Raising a lower bound a few Pauli strings at a time: 4 electrons in 4 orbitals of thionitrous acid with its N–O bond stretched to 2.55 Å

Thionitrous acid (HNOS, SMILES SN=O), with its N–O bond stretched from 1.20 to 2.55 Å. It lies in the xy plane. Bond lengths in Å: S–N 1.68. We keep 4 electrons in 4 localized RHF/6-31G orbitals, and freeze the other 28. Filled in the mean field: 1 = s(N), 2 = πz(S–N). Empty: 3 = πz*(S–N), 4 = p(O).

Let a_p and b_p remove an up and a down electron from orbital p, and E_pq = a_p†a_q + b_p†b_q. Then H = Σ h_pq E_pq + ½ Σ (pq|rs) (E_pq E_rs − δ_qr E_ps) is defined by these rounded integrals, with h_pq = h_qp and (pq|rs) = (qp|rs) = (rs|pq). Any others are set to zero. That can drop small repulsion integrals, apart from their mean field, which we add to h. With that and the rounding, this H is only a model of the active space. Energies are in millihartree.
h11 = −2153, h22 = −1491, h33 = −1681, h44 = −712, h14 = −60, h23 = 197
(11|11) = 725, (11|22) = 302, (11|33) = 619, (11|44) = 240, (22|22) = 429, (22|33) = 355, (22|44) = 156, (33|33) = 630, (33|44) = 212, (44|44) = 786
(12|12) = 15, (13|13) = 111, (14|14) = 7, (23|23) = 80, (34|34) = 2
(11|14) = 40, (11|23) = −140, (22|14) = 10, (22|23) = 42, (33|14) = 32, (33|23) = −120, (44|14) = −25, (44|23) = −28
(12|13) = −40, (12|34) = −3, (13|24) = −2, (13|34) = 8, (14|23) = −9

Number the spin orbitals so that c_p = a_p and c_(p+4) = b_p. The Jordan–Wigner transformation gives each a qubit, with c_j = Z_1⋯Z_(j−1)(X_j + iY_j)/2, so that its occupation is (1 − Z_j)/2. Then H is the average of this sum and its image under the exchange of up and down, j ↔ j + 4:
−3618 + 696 Z1 + 511 Z2 + 276.5 Z3 − 284.5 Z4 + 10 Y2Y3 + 10 X2X3 + 143.5 Z1Z2 + 254 Z1Z3 + 116.5 Z1Z4 + 181.25 Z1Z5 + 151 Z1Z6 + 309.5 Z1Z7 + 120 Z1Z8 + 137.5 Z2Z3 + 78 Z2Z4 + 107.25 Z2Z6 + 177.5 Z2Z7 + 78 Z2Z8 + 105 Z3Z4 + 157.5 Z3Z7 + 106 Z3Z8 + 196.5 Z4Z8 + 50 Z1Y2Y3 + 50 Z1X2X3 + 70 Z1Y6Y7 + 70 Z1X6X7 − 5 Y1Z3Y4 − 12 Y1Z2Y4 − 5 X1Z3X4 − 12 X1Z2X4 − 21 Y2Y3Z6 − 21 X2X3Z6 + 14 Y2Y3Z4 + 60 Y2Y3Z7 + 14 Y2Y3Z8 + 14 X2X3Z4 + 60 X2X3Z7 + 14 X2X3Z8 − 14.5 Y1Z2Z3Y4 − 14.5 X1Z2Z3X4 + 3.5 Y1X2X3Y4 + 3 Y1Y2Y3Y4 − 0.5 Y1Y2X3X4 + 3.75 Y1Y2Y5Y6 + 7.5 Y1Y2X5X6 − 1.5 Y1Y2Y7Y8 − 1.5 Y1Y2X7X8 − 0.5 X1X2Y3Y4 + 3 X1X2X3X4 + 3.75 X1X2X5X6 − 1.5 X1X2Y7Y8 − 1.5 X1X2X7X8 + 3.5 X1Y2Y3X4 + 20 Y2Y3Y6Y7 + 40 Y2Y3X6X7 + 20 X2X3X6X7 + 0.5 Y3Y4Y7Y8 + Y3Y4X7X8 + 0.5 X3X4X7X8 − 20 Y1Z2Z3Y4Z5 − 20 X1Z2Z3X4Z5 − 20 Y1Z2Y3Y5Y6 − 20 X1Z2X3Y5Y6 − 20 Y1Z2Y3X5X6 + 4 Y1Z2Y3Y7Y8 + 4 Y1Z2Y3X7X8 − 5 Y1Z2Z3Y4Z6 − 16 Y1Z2Z3Y4Z7 + 12.5 Y1Z2Z3Y4Z8 − 20 X1Z2X3X5X6 + 4 X1Z2X3Y7Y8 + 4 X1Z2X3X7X8 − 5 X1Z2Z3X4Z6 − 16 X1Z2Z3X4Z7 + 12.5 X1Z2Z3X4Z8 + 27.75 Y1Z2Y3Y5Z6Y7 + 55.5 Y1Z2Y3X5Z6X7 − Y1Z2Y3Y6Z7Y8 − Y1Z2Y3X6Z7X8 − 4.5 Y1Z2Z3Y4Y6Y7 − 4.5 Y1Z2Z3Y4X6X7 + 27.75 X1Z2X3X5Z6X7 − X1Z2X3Y6Z7Y8 − X1Z2X3X6Z7X8 − 4.5 X1Z2Z3X4Y6Y7 − 4.5 X1Z2Z3X4X6X7 + 1.75 Y1Z2Z3Y4Y5Z6Z7Y8 + 3.5 Y1Z2Z3Y4X5Z6Z7X8 + 1.75 X1Z2Z3X4X5Z6Z7X8

E₀ is the lowest energy of this finite-basis H for N↑ = 2 up and N↓ = 2 down electrons. ⟨H⟩ is linear in the moments, the expectation values of Pauli strings. As H is real, we can take the state to be real. Then strings with an odd number of Y's have moment zero, and so do those that change N↑ by an odd number. We also average the state over the exchange, so that images have the same moment. Minimizing ⟨H⟩ over all values of the moments that meet a chosen set of necessary conditions is a semidefinite program, and gives a lower bound (the moment or sum-of-squares hierarchy, or bootstrap).

The conditions that we impose are:
- Box bounds: every moment is within ±1.
- The square O†O has ⟨O†O⟩ ≥ 0 for every real combination O of the operators in a chosen basis, so that their moment matrix ⟨A†B⟩ is positive semidefinite. The basis can hold 1 and any string that is quadratic in the fermions: a single Z, or X or Y on each of two qubits with Z's between them, times i if it has one Y. The matrix has two blocks: mixed, for those that change N↑ by one, and same-spin, for the others. A moment enters the program when it first appears in H or in a condition, so a larger basis can bring new unknowns. So we test a candidate on the known part of its matrix, leaving out the operators whose products with it are new moments.
- Sum rules: ⟨(2N↑ − 4)P⟩ = ⟨(2N↓ − 4)P⟩ = 0 for every operator P that the basis can hold, where 2N↑ = 4 − Z1 − Z2 − Z3 − Z4 and 2N↓ = 4 − Z5 − Z6 − Z7 − Z8.

This H is small enough to diagonalize, so we do that first. To make a trial state, we take the main kets of the exact lowest state, and optimize and round their amplitudes. This trial state, which we don't normalize, gives an upper bound. Its kets give the qubits in order, with Z = 1 on 0 and Z = −1 on 1.
ψ = 500|11001100⟩ − 56|01100110⟩ − 48|10101010⟩ − 14|10101100⟩ − 14|11001010⟩ − 6|01011010⟩ − 6|10100101⟩ − 4|00111100⟩ − 4|11000011⟩ − 2|00111010⟩ − 2|10100011⟩ − |01010101⟩
Its energy is U ≈ −4976.438, and its correlation energy, counted from its first ket, is 20. By the gap we mean U minus the lower bound, and by a gain or loss a rise or fall of the lower bound. We also use E₀ to judge our progress and decide when to stop.

We start with these operators in the basis:
Block same-spin: 1, Z1, Z2, Z3, Z4, Z5, Z6, Z7, Z8
The bound is then −5807.

At each step we look for single operators or small groups that would rule out the current minimizer, and shortlist them, mainly by cheap estimates that use ψ. We try each candidate by solving again, and keep the one that raises the bound most per operator. Those that we show or work through are picked afterwards: the winner, and a sample that favours large gains and violations. Choices are made before rounding, and ties or very near ties are broken arbitrarily. Gains, losses and computed bounds follow from the rounded gaps, so a very small gain or loss shows as zero. Moments, matrix entries, weights and other diagnostics are each rounded from unrounded values, so they can disagree in the last digits, or show as zero when small. Numbers are computed in floating point unless they are called proved. Proved bounds are rounded outwards, and the windows between them come from the printed numbers, as do percentages. By the minimizer we mean the optimal moments, taken near their analytic centre if they aren't unique.

The dual solution is a certificate: it writes ⟨H⟩ as the bound plus nonnegative terms, such as weighted squares. A term's slack is its value in ψ, so the slacks add up to the gap and show where the bound, or ψ, falls short. In a tight certificate, an operator's square can therefore have a large weight only if the operator nearly annihilates ψ. A certificate's split into squares isn't unique, so squares that we quote in different places can come from different splits.

Step 1. The gap is 831. We try 22 candidates, and show 7.
Terms with most slack, taking at most one from each block: 55(1 − ⟨Y2Y3Z6⟩) has 52; 55(1 − ⟨X2X3Z6⟩) has 52; 56(1 + ⟨Y1Z2Y3X5Z6X7⟩) has 43.
(a) The minimizer has ⟨Z1X6X7⟩ = −1 (0.05 in ψ; coefficient 70 in ⟨H⟩, counting every term with this moment), ⟨X2X3⟩ = −1 (−0.05 in ψ; coefficient 10 in ⟨H⟩) and ⟨Z1⟩ = −1.00. For O = iX2Z3Z4Y5 − iY3Z4X5 − Y3Z4Y5,
⟨O†O⟩ = 3 + 2⟨Z1X6X7⟩ + 2⟨X2X3⟩ + 2⟨Z1⟩ = 3.00 − 2.00 − 2.00 − 2.00 = −3.00, against 1.1 in ψ.
Adding iX2Z3Z4Y5, iY3Z4X5 and Y3Z4Y5 would constrain ⟨Z1X6X7⟩ and ⟨X2X3⟩, whose box-bound terms have slack 37 + 10 = 47. They gain 40.
(b) The minimizer has ⟨X1Z2Z3X4⟩ = 1 (0.00 in ψ; coefficient −14.5 in ⟨H⟩), ⟨X1Y2Y3X4⟩ = −1 (−0.01 in ψ; coefficient 3.5 in ⟨H⟩), ⟨X1Z2Z3X4Y6Y7⟩ = 1 (0.02 in ψ; coefficient −4.5 in ⟨H⟩), ⟨Y2Y3⟩ = −1 and ⟨Y2Y3X6X7⟩ = −1. For O = Y2Y3 − X5Z6Z7X8 + X6X7 + 1,
⟨O†O⟩ = 4 − 2⟨X1Z2Z3X4Y6Y7⟩ + 2⟨Y2Y3X6X7⟩ + 2⟨Y2Y3⟩ + 2⟨X1Y2Y3X4⟩ − 2⟨X1Z2Z3X4⟩ + 2⟨X2X3⟩ = 4.00 (diagonal) − 12.00 (cross terms) = −8.00, against 3.4 in ψ.
Adding Y2Y3, X5Z6Z7X8 and X6X7 would constrain ⟨Y2Y3Z6⟩, ⟨X2X3Z6⟩, ⟨Z1Y6Y7⟩, ⟨Z1X6X7⟩ and 20 more, whose box-bound terms have slack 52 + 52 + 37 + 37 + 291 = 469. They gain 403, and separately they gain 169, 78 and 169.
Gains from other candidates: Y2Y3 → 169; X2X3 → 169; X2X3, Y5Z6Z7Y8 and Y6Y7 → 403; Y6Y7 → 169; X6X7 → 169.
We keep Y2Y3.

In tables, O combines the new operators, and perhaps some already in the basis, so that its square has a negative average at the minimizer.

Step 2. The gap is 662. We try 21 candidates, and show 6.
The off-diagonal moments that lower the minimizer's energy most, relative to ψ, are ⟨Z1X6X7⟩ = −1 (0.05 in ψ; coefficient 70 in ⟨H⟩), ⟨X2X3Z7⟩ = −1 (−0.06 in ψ; coefficient 60 in ⟨H⟩) and ⟨Z1X2X3⟩ = −1 (0.05 in ψ; coefficient 50 in ⟨H⟩).
The minimizer has ⟨Y1Z3Y4⟩ = −1 (0.00 in ψ; coefficient −5 in ⟨H⟩), ⟨Y1Z2Z3Y4Z5⟩ = 1 (0.00 in ψ; coefficient −20 in ⟨H⟩) and ⟨Z1Z6⟩ = 0.99. For O = Y1Z2Z3Y4 + Z2 − Z5,
⟨O†O⟩ = 3 + 2⟨Y1Z3Y4⟩ − 2⟨Y1Z2Z3Y4Z5⟩ − 2⟨Z1Z6⟩ = 3.00 − 2.00 − 2.00 − 1.98 = −2.98, against 1.1 in ψ.
Adding Y1Z2Z3Y4 would constrain ⟨Y1Z2Z3Y4Z8⟩, ⟨Y1Z2Z3Y4⟩, ⟨Y1Z2Z3Y4Z5⟩, ⟨Y1Z2Z3Y4Z7⟩ and 4 more, whose box-bound terms have slack 22 + 15 + 10 + 6 + 15 = 68. It gains 79.
Other candidates:
add | O | ⟨O†O⟩ | in ψ | gain
X1Z2Z3X4 | X1Z2Z3X4 + Z2 − Z5 | −3.0 | 1.1 | 78
X2X3 | Z1 + X2X3 − Z6 | −3.0 | 1.1 | 140
iX5Z6Z7Y8 | Z5 − 0.7 Z2 + 0.7 iX5Z6Z7Y8 | −0.80 | 0.64 | 28
X6X7 | Z2 − Z5 − X6X7 | −3.0 | 1.1 | 156
Y1Z2Z3Z4Z5Y6, iY1Z2Z3Z4Z5Z6X7, X1Z2Z3Z4Z5Z6X7 | X1Z2Z3Z4Z5Z6X7 + 0.8 Y1Z2Z3Z4Z5Y6 − 0.8 iY1Z2Z3Z4Z5Z6X7 | −1.4 | 0.74 | 51
We keep X6X7.

Step 3. The gap is 506. We try 20 candidates, and show 7.
Terms with most slack: the square of Y2Y3 + X6X7 − 0.8 Z2 − 0.8 Z6 + … with weight 25 has 66; 56(1 + ⟨Y1Z2Y3X5Z6X7⟩) has 43.
(a) The minimizer has ⟨Y1Z3Y4⟩ = −1 (0.00 in ψ; coefficient −5 in ⟨H⟩), ⟨Y1Z2Z3Y4Z5⟩ = 1 (0.00 in ψ; coefficient −20 in ⟨H⟩) and ⟨Z1Z6⟩ = 1.00. For O = Y1Z2Z3Y4 + Z2 − Z5,
⟨O†O⟩ = 3 + 2⟨Y1Z3Y4⟩ − 2⟨Y1Z2Z3Y4Z5⟩ − 2⟨Z1Z6⟩ = 3.00 − 2.00 − 2.00 − 2.00 = −3.00, against 1.1 in ψ.
Adding Y1Z2Z3Y4 would constrain ⟨Y1Z2Z3Y4Z8⟩, ⟨Y1Z2Z3Y4⟩, ⟨Y1Z2Z3Y4Z5⟩, ⟨Y1Z2Z3Y4Z7⟩ and 5 more, whose box-bound terms have slack 22 + 15 + 10 + 6 + 20 = 73. It gains 78.
(b) The minimizer has ⟨Y2Y3X6X7⟩ = −0.71 (−0.19 in ψ; coefficient 40 in ⟨H⟩), ⟨X2X3Z6⟩ = 0.71 (0.06 in ψ; coefficient −21 in ⟨H⟩), ⟨X2X3⟩ = −0.38 (−0.05 in ψ; coefficient 10 in ⟨H⟩) and ⟨Z3⟩ = 0.92. For O = Y2Y3 − 0.8 iY2X3 + 0.8 X6X7 − 0.7 Z2,
⟨O†O⟩ = 2.77 − 1.6⟨Z3⟩ + 1.6⟨Y2Y3X6X7⟩ + 1.12⟨X2X3⟩ − 1.12⟨X2X3Z6⟩ = 2.77 − 1.47 − 1.14 − 0.43 − 0.80 = −1.07, against 0.82 in ψ.
Adding iY2X3 gains 54.
Gains from other candidates: Y1Z2Z3Y4, X1Z2Z3X4 and X5Z6Z7X8 → 122; Y1Z2Z3Y4 and X5Z6Z7X8 → 117; X1Z2Z3X4 → 77; Y6Y7 → 5; Y1Z2Z3Z4Y5, X2Z3Z4Z5Z6X7 and X3Z4Z5Z6X7 → 16.
We keep Y1Z2Z3Y4. The new certificate has Y1Z2Z3Y4 in the square of Z5 + 0.88 Z7 − 0.28 Y1Z2Z3Y4 + 0.89 + …, with weight 58.

Step 4. The gap is 428. We try 18 candidates, and show 9.
(a) The minimizer has ⟨X1Z2X3Y5Y6⟩ = 1 (−0.01 in ψ; coefficient −20 in ⟨H⟩) and ⟨Y1Z2Y3X5Z6X7⟩ = −1 (−0.22 in ψ; coefficient 55.5 in ⟨H⟩). For O = Y1Z2Z3Z4Y5 + 0.7 X2Z3Z4Z5Z6X7 − 0.7 X3Z4Z5Z6X7,
⟨O†O⟩ = 1.98 − 1.4⟨X1Z2X3Y5Y6⟩ + 1.4⟨Y1Z2Y3X5Z6X7⟩ = 1.98 − 1.40 − 1.40 = −0.82, against 1.7 in ψ.
Adding Y1Z2Z3Z4Y5, X2Z3Z4Z5Z6X7 and X3Z4Z5Z6X7 would constrain ⟨Y1Z2Y3X5Z6X7⟩ and ⟨X1Z2X3Y5Y6⟩, whose box-bound terms have slack 43 + 20 = 63. They gain 17.
(b) The minimizer has ⟨Y1Z2Z3Y4X6X7⟩ = 1.00 (0.02 in ψ; coefficient −4.5 in ⟨H⟩) and ⟨Z3⟩ = 0.92. For O = X6X7 − 0.7 Y1Z2Z3Y4 + 0.7 iX6Y7,
⟨O†O⟩ = 1.98 − 1.4⟨Y1Z2Z3Y4X6X7⟩ − 1.4⟨Z3⟩ = 1.98 − 1.40 − 1.29 = −0.71, against 0.61 in ψ.
Adding iX6Y7 gains 58.
Gains from other candidates: X1Z2Z3X4 → 36; X2X3 → 11; iX2Y3 → 51; X5Z6Z7X8 → 39; iY6X7 → 53; iY6X7 and Y6Y7 → 91; Y6Y7 and iX6Y7 → 93.
We keep iX6Y7. To see why iX6Y7 and X6X7 go together, note that iX6Y7|11001100⟩ = −X6X7|11001100⟩. So this ket of ψ is annihilated by iX6Y7 + X6X7. Its square averages to 0.089 in ψ, against 1.0 for iX6Y7 alone. The new certificate has iX6Y7 in the square of X6X7 + 0.89 iX6Y7 + 0.62 Z7 − 0.64 + …, with weight 45.

Step 5. The gap is 370. We try 17 candidates, and show 9.
(a) The minimizer has ⟨X1Z2X4⟩ = 1 (0.00 in ψ; coefficient −12 in ⟨H⟩), ⟨X1Z2Z3X4Z8⟩ = −1 (0.00 in ψ; coefficient 12.5 in ⟨H⟩) and ⟨Z3Z8⟩ = 0.91. For O = Z4 + X5Z6Z7X8 − Z7,
⟨O†O⟩ = 3 + 2⟨X1Z2Z3X4Z8⟩ − 2⟨Z3Z8⟩ − 2⟨X1Z2X4⟩ = 3.00 − 2.00 − 1.82 − 2.00 = −2.82, against 1.1 in ψ.
Adding X5Z6Z7X8 would constrain ⟨X1Z2Z3X4Z8⟩, ⟨X1Z2Z3X4Z5⟩, ⟨X1Z2Z3X4Z7⟩, ⟨X1Z2Z3X4Z6⟩ and 5 more, whose box-bound terms have slack 22 + 10 + 6 + 5 + 18 = 61. It gains 40.
(b) The minimizer has ⟨X1X2X3X4⟩ = −1 (−0.01 in ψ; coefficient 3 in ⟨H⟩), ⟨Y1X2X3Y4⟩ = 0.95 (−0.01 in ψ; coefficient 3.5 in ⟨H⟩) and ⟨Z1Z4⟩ = −0.98. For O = Y1Z2Z3Y4 − X1Z2Z3X4 + Y2Y3,
⟨O†O⟩ = 3 + 2⟨Z1Z4⟩ − 2⟨Y1X2X3Y4⟩ + 2⟨X1X2X3X4⟩ = 3.00 − 1.96 − 1.90 − 2.00 = −2.86, against 1.0 in ψ.
Adding X1Z2Z3X4 would constrain ⟨X1Z2Z3X4Z8⟩, ⟨X1Z2Z3X4Z5⟩, ⟨X1Z2Z3X4Z7⟩, ⟨X1Z2Z3X4Z6⟩ and 4 more, whose box-bound terms have slack 22 + 10 + 6 + 5 + 14 = 57. It gains 41.
Gains from other candidates: iY1Z2Z3X4 → 4; iX1Z2Z3Y4 → 5; iY2X3 → 16; iX2Y3 → 13; Y5Z6Z7Y8 → 6; Y6Y7 → 35; Y1Z2Z3Z4Y5, X2Z3Z4Z5Z6X7 and X3Z4Z5Z6X7 → 16.
We keep X1Z2Z3X4. Note that X1Z2Z3X4|11001100⟩ = Y1Z2Z3Y4|11001100⟩. So this ket of ψ is annihilated by X1Z2Z3X4 − Y1Z2Z3Y4. Its square averages to 0.049 in ψ, against 1.0 for X1Z2Z3X4 alone. The new certificate has X1Z2Z3X4 in the square of X1Z2Z3X4 − 0.77 Z5 − 0.68 Z7 − 0.65 Y1Z2Z3Y4 + …, with weight 21.

Step 6. The gap is 329. We try 16 candidates, and show 8.
Terms with most slack: 56(1 + ⟨Y1Z2Y3X5Z6X7⟩) has 43; the square of Z6 − 0.9 Y2Y3 − 0.88 X6X7 + 0.92 + … with weight 28 has 28.
(a) The minimizer has ⟨Y1Z2Z3Y4X5Z6Z7X8⟩ = −1 (0.00 in ψ; coefficient 3.5 in ⟨H⟩), ⟨X1Y2Y3X4⟩ = −1 (−0.01 in ψ; coefficient 3.5 in ⟨H⟩) and ⟨Y1Z2Z3Y4X6X7⟩ = 0.24. For O = X5Z6Z7X8 + 0.8 Y1Z2Z3Y4 − 0.8 X6X7,
⟨O†O⟩ = 2.28 + 1.6⟨Y1Z2Z3Y4X5Z6Z7X8⟩ + 1.6⟨X1Y2Y3X4⟩ − 1.28⟨Y1Z2Z3Y4X6X7⟩ = 2.28 − 1.60 − 1.60 − 0.31 = −1.23, against 2.2 in ψ.
Adding X5Z6Z7X8 would constrain ⟨X1Z2Z3X4Y6Y7⟩, ⟨Y1Z2Z3Y4X5Z6Z7X8⟩, ⟨X1Y2Y3X4⟩ and ⟨X1Z2Z3X4X5Z6Z7X8⟩, whose box-bound terms have slack 4 + 3 + 3 + 2 = 12. It gains 8.
(b) The minimizer has ⟨X1X2X3X4⟩ = 0.81 (−0.01 in ψ; coefficient 3 in ⟨H⟩) and ⟨Z2Z3⟩ = −1. For O = X2X3 − 0.9 X1Z2Z3X4 − 0.9 Y2Y3,
⟨O†O⟩ = 2.62 + 1.8⟨X1Y2Y3X4⟩ + 1.8⟨Z2Z3⟩ − 1.62⟨X1X2X3X4⟩ = 2.62 − 1.80 − 1.80 − 1.31 = −2.29, against 0.86 in ψ.
Adding X2X3 would constrain ⟨X2X3X6X7⟩, ⟨X1Y2Y3X4⟩ and ⟨Y1Y2Y3Y4⟩, whose box-bound terms have slack 16 + 3 + 3 = 22. It gains 33.
Gains from other candidates: iY1Z2Z3X4 and iX2Y3 → 34; iX5Z6Z7Y8 → 9; Y6Y7 → 38; iY1Z2Z3Z4X5, iX3Z4Z5Y6 and iX3Z4Z5Z6Y7 → 13; Y1Z2Z3Z4Y5, X2Z3Z4Z5Z6X7 and X3Z4Z5Z6X7 → 16; Y1Z2Z3Z4Y5, X3Z4Z5X6 and X3Z4Z5Z6X7 → 16.
We keep Y6Y7. Note that Y6Y7|11001100⟩ = −iX6Y7|11001100⟩. So this ket of ψ is annihilated by Y6Y7 + iX6Y7. Its square averages to 0.040 in ψ, against 1.0 for Y6Y7 alone. The new certificate has Y6Y7 in the square of Y6Y7 + 0.75 iX6Y7 + 0.73 Z1 + 0.33 Y2Y3 + …, with weight 30, and its cross terms with Y6Y7 supply all of the coefficient 20 of ⟨Y2Y3Y6Y7⟩ in ⟨H⟩.

Step 7. The gap is 290.8. We try 16 candidates, and show 10.
(a) The minimizer has ⟨X1Z2X4⟩ = −0.71 (0.00 in ψ; coefficient −12 in ⟨H⟩), ⟨Z1⟩ = −0.93, ⟨Z2Z7⟩ = −0.51 and ⟨X1Z2Z3X4Z6⟩ = −0.20. For O = X1Z2Z3X4 − 0.7 iY1Z2Z3X4 + 0.7 Z3 + 0.4 Z6,
⟨O†O⟩ = 2.14 + 1.4⟨Z1⟩ + 1.4⟨X1Z2X4⟩ + 0.8⟨X1Z2Z3X4Z6⟩ + 0.56⟨Z2Z7⟩ = 2.14 − 1.30 − 0.99 − 0.16 − 0.29 = −0.60, against 0.23 in ψ.
Adding iY1Z2Z3X4 would bring in the new moment ⟨Y1Z2Z3X4X6Y7⟩. It gains 22.5.
(b) The minimizer has ⟨X1Y2Y3X4⟩ = −1 (−0.01 in ψ; coefficient 3.5 in ⟨H⟩), ⟨Z2Z3⟩ = −1.00 and ⟨X1X2X3X4⟩ = 0.34. For O = X2X3 − 0.8 X1Z2Z3X4 − 0.8 Y2Y3,
⟨O†O⟩ = 2.28 + 1.6⟨X1Y2Y3X4⟩ + 1.6⟨Z2Z3⟩ − 1.28⟨X1X2X3X4⟩ = 2.28 − 1.60 − 1.60 − 0.44 = −1.36, against 0.72 in ψ.
Adding X2X3 would constrain ⟨X2X3X6X7⟩, ⟨X1Y2Y3X4⟩ and ⟨Y1Y2Y3Y4⟩, whose box-bound terms have slack 16 + 3 + 3 = 22. It gains 20.3.
Gains from other candidates: iX1Z2Z3Y4 → 22.5; X2X3, Y5Z6Z7Y8 and X5Z6Z7X8 → 22.1; iY5Z6Z7X8 → 12.6; Y5Z6Z7Y8 → 5.3; X5Z6Z7X8 → 6.0; iY1Z2Z3Z4X5, X1Z2Z3Z4X5 and iX3Z4Z5Y6 → 12.1; Y1Z2Z3Z4Y5, X2Z3Z4Z5Z6X7 and X3Z4Z5Z6X7 → 16.6; Y1Z2Z3Z4Y5, X3Z4Z5X6 and X3Z4Z5Z6X7 → 16.6.
We keep iY1Z2Z3X4. The new certificate has iY1Z2Z3X4 in the square of Z1 + 0.79 Z5 + 0.4 iY1Z2Z3X4 + 1.54 + …, with weight 107.

Step 8. The gap is 268.3. We try 15 candidates, and show 7.
(a) The minimizer has ⟨X1Z2X3Y5Y6⟩ = 1 (−0.01 in ψ; coefficient −20 in ⟨H⟩) and ⟨Z1⟩ = −0.99. For O = Y1Z2Z3Z4Y5 + 0.7 iX1Z2Z3Z4Y5 + 0.7 X2Z3Z4Z5Z6X7,
⟨O†O⟩ = 1.98 + 1.4⟨Z1⟩ − 1.4⟨X1Z2X3Y5Y6⟩ = 1.98 − 1.39 − 1.40 = −0.81, against 0.62 in ψ.
Adding Y1Z2Z3Z4Y5, iX1Z2Z3Z4Y5 and X2Z3Z4Z5Z6X7 would constrain ⟨X1Z2X3Y5Y6⟩, whose box-bound term has slack 20. They gain 15.7.
(b) The minimizer has ⟨X1Y2Y3X4⟩ = −1 (−0.01 in ψ; coefficient 3.5 in ⟨H⟩), ⟨X2X3X6X7⟩ = −1 (−0.19 in ψ; coefficient 20 in ⟨H⟩) and ⟨X1Z2Z3X4X6X7⟩ = 0.12. For O = X2X3 − 0.7 X1Z2Z3X4 + 0.7 X6X7,
⟨O†O⟩ = 1.98 + 1.4⟨X1Y2Y3X4⟩ + 1.4⟨X2X3X6X7⟩ − 0.98⟨X1Z2Z3X4X6X7⟩ = 1.98 − 1.40 − 1.40 − 0.12 = −0.94, against 1.7 in ψ.
Adding X2X3 would constrain ⟨X2X3X6X7⟩, ⟨X1Y2Y3X4⟩ and ⟨Y1Y2Y3Y4⟩, whose box-bound terms have slack 16 + 3 + 3 = 22. It gains 17.8.
Gains from other candidates: X2X3, Y5Z6Z7Y8 and X5Z6Z7X8 → 24.7; X2X3 and X5Z6Z7X8 → 22.4; Y5Z6Z7Y8 → 7.9; X5Z6Z7X8 → 7.9; Y1Z2Z3Z4Y5, X3Z4Z5X6 and X3Z4Z5Z6X7 → 16.5.
We keep X2X3.

Step 9. The gap is 250.5. We try 32 candidates, and show 4.
Off the diagonal, the energy is lowered most by ⟨Y1Z2Y3X5Z6X7⟩ = −1 (−0.22 in ψ; coefficient 55.5 in ⟨H⟩), ⟨Y1Z2Y3Y5Z6Y7⟩ = −1 (−0.22 in ψ; coefficient 27.75 in ⟨H⟩), ⟨X1Z2X3X5Z6X7⟩ = −1 (−0.22 in ψ; coefficient 27.75 in ⟨H⟩) and ⟨Y1Z2Y3Y5Y6⟩ = 1 (−0.01 in ψ; coefficient −20 in ⟨H⟩).
Gains from some candidates: Y5Z6Z7Y8 → 5.1; iY1Z2Z3Z4X5, X1Z2Z3Z4X5 and iX3Z4Z5Y6 → 16.0; Y1Z2Z3Z4Y5, iX1Z2Z3Z4Y5 and X2Z3Z4Z5Z6X7 → 16.0; Y1Z2Z3Z4Y5, X2Z3Z4Z5Z6X7 and X3Z4Z5Z6X7 → 16.5.
A larger group can help where its members can't. So when progress is slow, we may also add many of a block's operators at once, and repeatedly drop those that the certificate needs least. Of the groups along the way that are small enough for one step (never over 14) and keep over 15% of the gain that the pruning starts with, we take the one that gains most per operator. Blocks that lack fewer than four operators are left out. A dash means that the operators added gain too little to be worth pruning, or that pruning left no such group. In block mixed the pruning starts from only 40 of the missing operators.
block | missing operators | gain from all | group left by pruning | its gain | per operator
same-spin | 40 | 221.4 | Y1Y2, X1X2, X1Z2X3, Y5Z6Y7, X5Z6X7, iX5Z6Y7 | 144.6 | 24.1
mixed | 64 | 248.5 | X1Z2Z3Z4X5, iX1Z2Z3Z4Y5, iY3Z4Z5X6, Y3Z4Z5Z6Y7 | 58.7 | 14.7
We keep Y1Y2, X1X2, X1Z2X3, Y5Z6Y7, X5Z6X7 and iX5Z6Y7.

Step 10. The gap is 105.9. We try 30 candidates, and show 7.
Terms with most slack: the square of iX6Y7 + 0.78 Z1 + 0.66 Y6Y7 + 0.57 X6X7 + … with weight 46 has 23; 28(1 + ⟨Y1Z2Y3Y5Z6Y7⟩) has 22.
(a) The minimizer has ⟨Y1Y2X5X6⟩ = −1 (0.02 in ψ; coefficient 7.5 in ⟨H⟩) and ⟨Z1⟩ = −0.96. For O = iY2Z3Z4X5 + 0.7 iX1Z2Z3Z4Z5Y6 + 0.7 Y2Z3Z4Y5,
⟨O†O⟩ = 1.98 + 1.4⟨Y1Y2X5X6⟩ + 1.4⟨Z1⟩ = 1.98 − 1.40 − 1.34 = −0.76, against 0.64 in ψ.
Adding iX1Z2Z3Z4Z5Y6, iY2Z3Z4X5 and Y2Z3Z4Y5 would constrain ⟨Y1Y2X5X6⟩, whose box-bound term has slack 8. They gain 5.3.
(b) The minimizer has ⟨Y1Z2Y3Y5Z6Y7⟩ = −1 (−0.22 in ψ; coefficient 27.75 in ⟨H⟩). For O = Y5Z6Y7 + 0.7 Y1Z2Y3 + 0.7 iX5Z6Y7,
⟨O†O⟩ = 1.98 + 1.4⟨Y1Z2Y3Y5Z6Y7⟩ + 1.4⟨Z1⟩ = 1.98 − 1.40 − 1.34 = −0.76, against 0.31 in ψ.
Adding Y1Z2Y3 would constrain ⟨Y1Z2Y3Y5Z6Y7⟩, whose box-bound term has slack 22. It gains 20.7.
Gains from other candidates: Y1Z2Y3, Y7Y8 and X7X8 → 40.7; X5X6 → 8.9; X5Z6Z7X8 → 4.1; Y7Y8 → 6.4; X7X8 → 6.2.
We keep Y1Z2Y3. The new certificate has Y1Z2Y3 in the square of iX5Z6Y7 + 0.86 Y5Z6Y7 + 0.22 X5Z6X7 + 0.15 Y1Z2Y3 + …, with weight 108, and its cross terms with Y1Z2Y3 supply all of the coefficient 27.75 of ⟨Y1Z2Y3Y5Z6Y7⟩ in ⟨H⟩.

Step 11. The gap is 85.2. We try 30 candidates, and show 7.
Off the diagonal, the energy is lowered most by ⟨Y2Y3X6X7⟩ = −0.54 (−0.19 in ψ; coefficient 40 in ⟨H⟩), ⟨Z1Y6Y7⟩ = −0.07 (0.05 in ψ; coefficient 70 in ⟨H⟩) and ⟨Y2Y3Y6Y7⟩ = −0.58 (−0.19 in ψ; coefficient 20 in ⟨H⟩).
add | O | ⟨O†O⟩ | in ψ | gain
X3X4 | X3X4 − 0.7 Y1Y2 + 0.7 X5Z6X7 | −0.89 | 2.0 | 7.5
Y5Y6, Y7Y8, X7X8 | Y1Y2 + X1X2 − X7X8 + 0.8 Y5Y6 − 0.8 Y7Y8 | −10 | 0.9 | 28.8
X5X6, Y7Y8, X7X8 | Y1Y2 + X1X2 − Y7Y8 + 0.8 X5X6 − 0.8 X7X8 | −11 | 0.9 | 29.3
Y7Y8 | Y7Y8 − 0.9 Y1Y2 − 0.9 X1X2 | −2.3 | 1.1 | 8.3
Y7Y8, X7X8 | Y1Y2 + X1X2 − Y7Y8 − X7X8 | −7.4 | 0.16 | 20.0
X7X8 | X7X8 − 0.9 Y1Y2 − 0.9 X1X2 | −2.3 | 1.1 | 8.5
iX1Z2Z3Z4Z5Y6, iY2Z3Z4X5, Y2Z3Z4Y5 | iY2Z3Z4X5 + 0.7 iX1Z2Z3Z4Z5Y6 + 0.7 Y2Z3Z4Y5 | −0.75 | 0.64 | 5.1
We keep Y7Y8 and X7X8. Note that Y7Y8|11001100⟩ = −X7X8|11001100⟩. So this ket of ψ is annihilated by Y7Y8 + X7X8. Its square averages to 0.089 in ψ, against 1.0 for Y7Y8 alone. The new certificate has Y7Y8 in the square of iX5Z6Y7 + 0.57 X5Z6X7 + 0.57 Y5Z6Y7 + 0.46 Y7Y8 + 0.44 X7X8 + 0.31 Y1Z2Y3 + …, with weight 14, and its cross terms with Y7Y8 supply all of the coefficient 4 of ⟨Y1Z2Y3Y7Y8⟩ in ⟨H⟩.

Step 12. The gap is 65.2. We try 30 candidates, and show 7.
Terms with most slack: the square of iX6Y7 + 0.76 Z1 + 0.62 Y6Y7 + 0.61 X6X7 + … with weight 45 has 23; 7.5(1 + ⟨Y1Y2X5X6⟩) has 8.
add | O | ⟨O†O⟩ | in ψ | gain
iY1Z2X3 | X1Z2X3 − 0.8 iY1Z2X3 + 0.5 Y7Y8 + 0.3 X5Z6X7 | −0.31 | 0.29 | 3.7
Y3Y4 | Y3Y4 + 0.9 Y7Y8 + 0.9 X7X8 | −2.3 | 1.1 | 2.3
Y3Y4, X3X4, Y5Y6 | X7X8 + 0.9 Y3Y4 + 0.9 X3X4 + 0.9 Y7Y8 − 0.3 Y5Y6 | −6.6 | 0.25 | 13.2
Y5Y6 | Y5Y6 + 0.9 Y1Y2 + 0.9 X1X2 | −2.3 | 1.1 | 8.8
Y5Y6, X5X6 | Y1Y2 + X1X2 + Y5Y6 + X5X6 | −7.2 | 0.35 | 18.3
X5X6 | X5X6 + 0.9 Y1Y2 + 0.9 X1X2 | −2.3 | 1.1 | 9.3
iY1Z2Z3Z4X5, X1Z2Z3Z4X5, Y2Z3Z4Z5Y6 | X1Z2Z3Z4X5 − 0.7 iY1Z2Z3Z4X5 − 0.7 Y2Z3Z4Z5Y6 | −0.76 | 0.64 | 5.3
We keep X5X6.

Step 13. The gap is 55.9. We try 30 candidates, and show 6.
Off the diagonal, the energy is lowered most by ⟨Y2Y3X6X7⟩ = −0.52 (−0.19 in ψ; coefficient 40 in ⟨H⟩), ⟨Y2Y3Y6Y7⟩ = −0.55 (−0.19 in ψ; coefficient 20 in ⟨H⟩), ⟨Y1Y2X5X6⟩ = −0.90 (0.02 in ψ; coefficient 7.5 in ⟨H⟩) and ⟨X2X3X6X7⟩ = −0.53 (−0.19 in ψ; coefficient 20 in ⟨H⟩).
add | O | ⟨O†O⟩ | in ψ | gain
iY1Z2X3 | Y1Z2Y3 + X7X8 + 0.9 Y7Y8 − 0.7 iY1Z2X3 | −0.40 | 0.24 | 3.1
X3X4 | X3X4 + 0.9 Y7Y8 + 0.9 X7X8 | −2.3 | 1.1 | 1.8
Y5Y6 | Y1Y2 + Y5Y6 + 0.9 X1X2 | −2.3 | 1.2 | 9.0
iY5Z6Z7X8 | iX6Y7 − 0.8 iY5Z6Z7X8 + 0.6 X6X7 | −0.60 | 0.83 | 0.5
iX7Y8 | X7X8 + 0.8 iX7Y8 + 0.6 X1X2 | −0.27 | 0.40 | 0.1
Y1Z2Z3Z4Z5Y6, X2Z3Z4X5, iX2Z3Z4Y5 | X2Z3Z4X5 − 0.7 Y1Z2Z3Z4Z5Y6 − 0.7 iX2Z3Z4Y5 | −0.75 | 0.64 | 2.6
We keep Y5Y6.

Step 14. The gap is 46.9. We try 30 candidates, and show 7.
add | O | ⟨O†O⟩ | in ψ | gain
Y2Z3Y4, X2Z3X4, iY5Z6X7 | X5Z6X7 − 0.6 iY5Z6X7 − 0.4 Y2Z3Y4 − 0.4 X2Z3X4 | −0.79 | 0.82 | 6.9
Y3Y4 | Y3Y4 + 0.9 Y7Y8 + 0.9 X7X8 | −2.3 | 1.1 | 1.7
X3X4 | X3X4 + 0.9 Y7Y8 + 0.9 X7X8 | −2.3 | 1.1 | 1.3
Y5Z6Z7Y8 | X1Z2Z3X4 − 0.7 iY1Z2Z3X4 + 0.7 Y5Z6Z7Y8 | −0.75 | 0.61 | 4.6
X5Z6Z7X8 | X1Z2Z3X4 − 0.7 iY1Z2Z3X4 + 0.7 X5Z6Z7X8 | −0.75 | 0.61 | 4.8
iY7X8 | Y7Y8 + 0.7 Y1Z2Y3 − 0.6 iY7X8 + 0.4 X7X8 − 0.3 X1Z2X3 | −0.078 | 0.18 | 0.4
iY1Z2Z3Z4Z5X6, X1Z2Z3Z4Z5X6, iX3Z4Z5Z6Z7Y8 | iY1Z2Z3Z4Z5X6 − 0.7 X1Z2Z3Z4Z5X6 − 0.7 iX3Z4Z5Z6Z7Y8 | −0.75 | 0.61 | 0.7
We keep X5Z6Z7X8.

Steps 15 to 17, showing only what we keep:
step | gap | add | O | ⟨O†O⟩ | in ψ | gain
15 | 42.1 | iY1Z2X3 | X1Z2X3 − 0.8 iY1Z2X3 + 0.5 Y7Y8 + 0.5 X7X8 + 0.4 X5Z6X7 | −0.37 | 0.087 | 3.5
16 | 38.6 | Y6Z7Y8 | X1Z2X3 − 0.7 iY1Z2X3 − 0.7 Y6Z7Y8 | −0.73 | 0.61 | 2.0
17 | 36.6 | X2Z3X4 | Y5Z6Y7 − 0.7 X2Z3X4 + 0.7 iX5Z6Y7 | −0.73 | 0.61 | 1.9

Step 18. The gap is 34.7. We try 29 candidates, and show 7.
Terms with most slack: the square of iX6Y7 + 0.71 X6X7 − 0.51 Z6 − 0.49 Z2 + … with weight 59 has 19.
Off the diagonal, the energy is lowered most by ⟨Y2Y3X6X7⟩ = −0.50 (−0.19 in ψ; coefficient 40 in ⟨H⟩), ⟨Y2Y3Y6Y7⟩ = −0.53 (−0.19 in ψ; coefficient 20 in ⟨H⟩) and ⟨X2X3X6X7⟩ = −0.51 (−0.19 in ψ; coefficient 20 in ⟨H⟩).
Gains from some candidates: iX2Y3 → 0.2; Y3Y4 → 1.1; X3X4 → 1.3; iY5X6 → 0.0; Y5Z6Z7Y8 → 1.4; Y1Z2Z3Z4Z5Z6Z7Y8, iX1Z2Z3Z4Z5Z6Z7Y8 and X4X5 → 1.1; Y1Z2Z3Z4Z5Z6Z7Y8, X4X5 and iX4Y5 → 1.1.
We again add many operators at once and prune them. In block mixed the pruning starts from only 40 of the missing operators.
block | missing operators | gain from all | group left by pruning | its gain | per operator
same-spin | 25 | 5.6 | iX1Z2Y3, iY2X3, iX2Y3, Y3Y4, iY5Z6X7, Y5Z6Z7Y8 | 3.9 | 0.65
mixed | 64 | 34.1 | iY2Z3Z4Z5X6, Y2Z3Z4Z5Y6, Y2Z3Z4Z5Z6Y7, X2Z3Z4Z5X6, iX2Z3Z4Z5Y6, iX2Z3Z4Z5Z6Y7, iY3Z4Z5X6, Y3Z4Z5Y6, iY3Z4Z5Z6X7, Y3Z4Z5Z6Y7 | 18.4 | 1.8
We keep iY2Z3Z4Z5X6, Y2Z3Z4Z5Y6, Y2Z3Z4Z5Z6Y7, X2Z3Z4Z5X6, iX2Z3Z4Z5Y6, iX2Z3Z4Z5Z6Y7, iY3Z4Z5X6, Y3Z4Z5Y6, iY3Z4Z5Z6X7 and Y3Z4Z5Z6Y7.

Steps 19 to 32, showing only what we keep:
step | gap | add | O | ⟨O†O⟩ | in ψ | gain
19 | 16.30 | Y5Z6Z7Y8 | Y1Z2Z3Y4 − 0.7 iY1Z2Z3X4 + 0.7 Y5Z6Z7Y8 | −0.75 | 0.58 | 1.61
20 | 14.69 | iX1Z2Y3 | Y1Z2Y3 + 0.7 iX1Z2Y3 − 0.3 iY1Z2X3 + 0.3 Y5Z6Y7 − 0.2 Y6Z7Y8 | −0.023 | 0.053 | 1.29
21 | 13.40 | X3X4 | X3X4 + Y7Y8 + X7X8 | −2.8 | 1.1 | 1.02
22 | 12.38 | Y3Y4 | Y3Y4 + X3X4 + Y7Y8 | −2.7 | 1.1 | 0.91
23 | 11.47 | X1Z2Z3Z4X5, X3Z4Z5Z6X7 | iY3Z4Z5Z6X7 − 0.5 Y3Z4Z5Z6Y7 + 0.5 X3Z4Z5Z6X7 + 0.3 X1Z2Z3Z4X5 + 0.3 iX2Z3Z4Z5Y6 | −0.084 | 0.024 | 1.88
24 | 9.59 | iY2X3 | Y6Y7 + 0.9 Y2Y3 + 0.8 iX6Y7 − 0.6 iY2X3 − 0.2 X1Z2Z3X4 − 0.2 X5Z6Z7X8 | −0.031 | 0.11 | 0.88
25 | 8.71 | iY2Z3X4 | X5Z6X7 − 0.9 X2Z3X4 − 0.9 Y5Z6Y7 + 0.8 iY2Z3X4 | −0.26 | 0.085 | 0.68
26 | 8.03 | X3Z4Z5X6 | X3Z4Z5X6 − 0.9 Y3Z4Z5Y6 − 0.7 Y2Z3Z4Z5Z6Y7 − 0.69 iX2Z3Z4Z5Z6Y7 + 0.6 X2Z3Z4Z5X6 − 0.5 iY2Z3Z4Z5X6 | −0.0094 | 0.049 | 0.57
27 | 7.46 | iY1Z2Z3Z4X5, Y1Z2Z3Z4Y5, iX1Z2Z3Z4Y5 | iY1Z2Z3Z4X5 + Y1Z2Z3Z4Y5 − X1Z2Z3Z4X5 + iX1Z2Z3Z4Y5 + 0.5 Y3Z4Z5Z6Y7 | −0.44 | 0.009 | 3.43
28 | 4.03 | iX2Y3 | iY1Z2Z3X4 − X1Z2Z3X4 + 0.9 X2X3 + 0.8 iX2Y3 + 0.3 Y6Y7 − 0.2 Y5Z6Z7Y8 | −0.035 | 0.13 | 0.70
29 | 3.33 | iX4Z5Z6Z7Y8 | iY3Z4Z5Z6X7 − 0.7 Y3Z4Z5Z6Y7 + 0.7 iX4Z5Z6Z7Y8 | −0.58 | 0.64 | 0.22
30 | 3.11 | X4Z5Z6Z7X8 | X4Z5Z6Z7X8 + 0.9 Y2Z3Z4Z5Y6 + 0.9 iX4Z5Z6Z7Y8 + 0.8 iY2Z3Z4Z5X6 | −0.21 | 0.050 | 0.21
31 | 2.903 | iX3Z4Z5Z6Y7 | iX3Z4Z5Z6Y7 − 0.8 Y3Z4Z5Z6Y7 + 0.7 iX2Z3Z4Z5Y6 − 0.5 X2Z3Z4Z5X6 + 0.2 iY1Z2Z3Z4X5 | −0.017 | 0.0069 | 0.171
32 | 2.732 | X6Z7X8 | iY1Z2X3 − X1Z2X3 − 0.6 Y6Z7Y8 + 0.6 X6Z7X8 + 0.2 iX5Z6Y7 | −0.024 | 0.017 | 0.156

Step 33. The gap is 2.576. We try 29 candidates, and show 5.
Terms with most slack: the square of Z5 + 0.95 Z3 + 0.91 Z7 + 1.2 + … with weight 137 has 1.5.
Off the diagonal, the energy is lowered most by ⟨Y2Y3Z7⟩ = −0.082 (−0.060 in ψ; coefficient 60 in ⟨H⟩), ⟨X2X3Z7⟩ = −0.080 (−0.060 in ψ; coefficient 60 in ⟨H⟩), ⟨Y2Y3X6X7⟩ = −0.211 (−0.186 in ψ; coefficient 40 in ⟨H⟩) and ⟨X1X2X7X8⟩ = 0.52 (0.00 in ψ; coefficient −1.5 in ⟨H⟩).
Gains from some candidates: iY1X2 → 0.002; iX1Z2Z3Y4 and iX5Z6Z7Y8 → 0.109; iX2Z3Y4 → 0.111; iX5Z6Z7Y8 → 0.063; iY4Z5Z6Z7X8 → 0.049.
We again add many operators at once and prune them. In block mixed the pruning starts from only 40 of the missing operators.
block | missing operators | gain from all | group left by pruning | its gain | per operator
same-spin | 17 | 0.507 | iX1Z2Z3Y4, iX2Z3Y4 | 0.197 | 0.099
mixed | 45 | 2.258 | iY3Z4X5, Y3Z4Y5, X3Z4X5, iX3Z4Y5, iY4Z5Z6Z7X8, Y4Z5Z6Z7Y8 | 1.459 | 0.243
We keep iY3Z4X5, Y3Z4Y5, X3Z4X5, iX3Z4Y5, iY4Z5Z6Z7X8 and Y4Z5Z6Z7Y8.

With 56 operators added, the bound is −4977.555 and the gap is 1.117. We stop here to keep the program small.

Gains from completing one block: same-spin → 0.507; mixed → 0.799.
Putting every allowed operator into the basis would leave a gap of 0.130.

To see which of the first 18 choices still matter, we take each out of the final basis in turn:
operators | gain when added | loss if removed now
Y2Y3 | 169 | 0.556
X6X7 | 156 | 0.238
Y1Z2Z3Y4 | 78 | 1.105
iX6Y7 | 58 | 0.091
X1Z2Z3X4 | 41 | 0.606
Y6Y7 | 38 | 0.393
iY1Z2Z3X4 | 22.5 | 5.47
X2X3 | 17.8 | 1.369
Y1Y2, X1X2, X1Z2X3, Y5Z6Y7, X5Z6X7, iX5Z6Y7 | 144.6 | 11.36
Y1Z2Y3 | 20.7 | 1.185
Y7Y8, X7X8 | 20.0 | 0.283
X5X6 | 9.3 | 0.089
Y5Y6 | 9.0 | 0.087
X5Z6Z7X8 | 4.8 | 0.005
iY1Z2X3 | 3.5 | 0.822
Y6Z7Y8 | 2.0 | 2.12
X2Z3X4 | 1.9 | 0.553
iY2Z3Z4Z5X6, Y2Z3Z4Z5Y6, Y2Z3Z4Z5Z6Y7, X2Z3Z4Z5X6, iX2Z3Z4Z5Y6, iX2Z3Z4Z5Z6Y7, iY3Z4Z5X6, Y3Z4Z5Y6, iY3Z4Z5Z6X7, Y3Z4Z5Z6Y7 | 18.4 | 16.33

A cheaper search takes the candidate with the highest score per operator at each step, without trying the others. Let −v be the lowest eigenvalue that the candidate's block would have at the minimizer, and s the average in ψ of that eigenvector's square. From the same start, each score picks up to 14 operators, and stops sooner if it finds no candidate that fits. These are its picks, and the gap after each:
By the violation v: Y2Y3 → 662; Y1Z2Z3Y4 → 583; X2X3 → 440; X1Z2Z3X4 → 399; iY1Z2Z3X4 → 381; X6X7 → 350; iX2Y3 → 274.6; X5Z6Z7X8 → 265.6; Y5Z6Z7Y8 → 258.4; Y6Y7 → 243.2; Y1Y2, X5X6 and Y7Y8 → 242.2; X1X2 → 234.7.
By the relative violation v/(v + s): Y2Y3 → 662; X2X3 → 522; Y5Z6Z7Y8 → 449; X5Z6Z7X8 → 419; iY5Z6Z7X8 → 379; iY2X3 → 336; X6X7 → 268.3; iX6Y7 → 267.1; Y6Y7 → 249.0; iX1Z2Z3Y4 → 248.5; X1Z2Z3X4 → 243.5; Y1Z2Z3Y4 → 241.8; iY1Z2Z3X4 → 241.8.
By their product v²/(v + s): Y2Y3 → 662; X2X3 → 522; Y1Z2Z3Y4 → 440; X1Z2Z3X4 → 399; iY1Z2Z3X4 and iX2Y3 → 340; Y6Y7 → 270.2; X6X7 → 251.2; Y5Z6Z7Y8 → 245.0; X5Z6Z7X8 → 243.2; iX1Z2Z3Y4 and iY2X3 → 241.8.
The search above, which also added many operators at once and pruned them, left 105.9 after 14 operators.

The sum-of-squares certificate for the conditions that we chose, rounded to rational numbers and verified in exact arithmetic, proves E₀ ≥ −4977.556. These are some of its main squares:
weight | operator | slack
55 | X1Z2X3 − 0.98 iY1Z2X3 + 0.32 Y5Z6Y7 − 0.26 iX1Z2Y3 + … | 0.06
46 | Y5Z6Y7 + 0.91 iX5Z6Y7 + 0.25 X6Z7X8 − 0.22 Y6Z7Y8 + … | 0.12
45 | X4Z5Z6Z7X8 + 0.95 iX4Z5Z6Z7Y8 + 0.94 iY4Z5Z6Z7X8 − 0.88 Y4Z5Z6Z7Y8 + … | 0.01
35 | iX1Z2Z3Z4Y5 − 0.79 X1Z2Z3Z4X5 + 0.67 Y1Z2Z3Z4Y5 + 0.48 iY1Z2Z3Z4X5 + … | 0.02
33 | X2X3 − 0.98 iY2X3 − 0.53 iX2Y3 − 0.52 Y2Y3 + … | 0.06
32 | X2Z3Z4Z5X6 − 0.74 iY2Z3Z4Z5X6 − 0.73 iX2Z3Z4Z5Y6 − 0.66 iX2Z3Z4Z5Z6Y7 + … | 0.02
Note that X1Z2X3|11001100⟩ = iY1Z2X3|11001100⟩. So this ket of ψ is annihilated by X1Z2X3 − iY1Z2X3. Its square averages to 0.050 in ψ, against 1.0 for X1Z2X3 alone.

With the trial state, we have proved −4977.556 ≤ E₀ ≤ −4976.438, a window of 1.118, or 5.6% of ψ's correlation energy. Our earlier diagonalization gave E₀ ≈ −4976.490, so the lower bound is off by 1.066 and the upper by 0.052.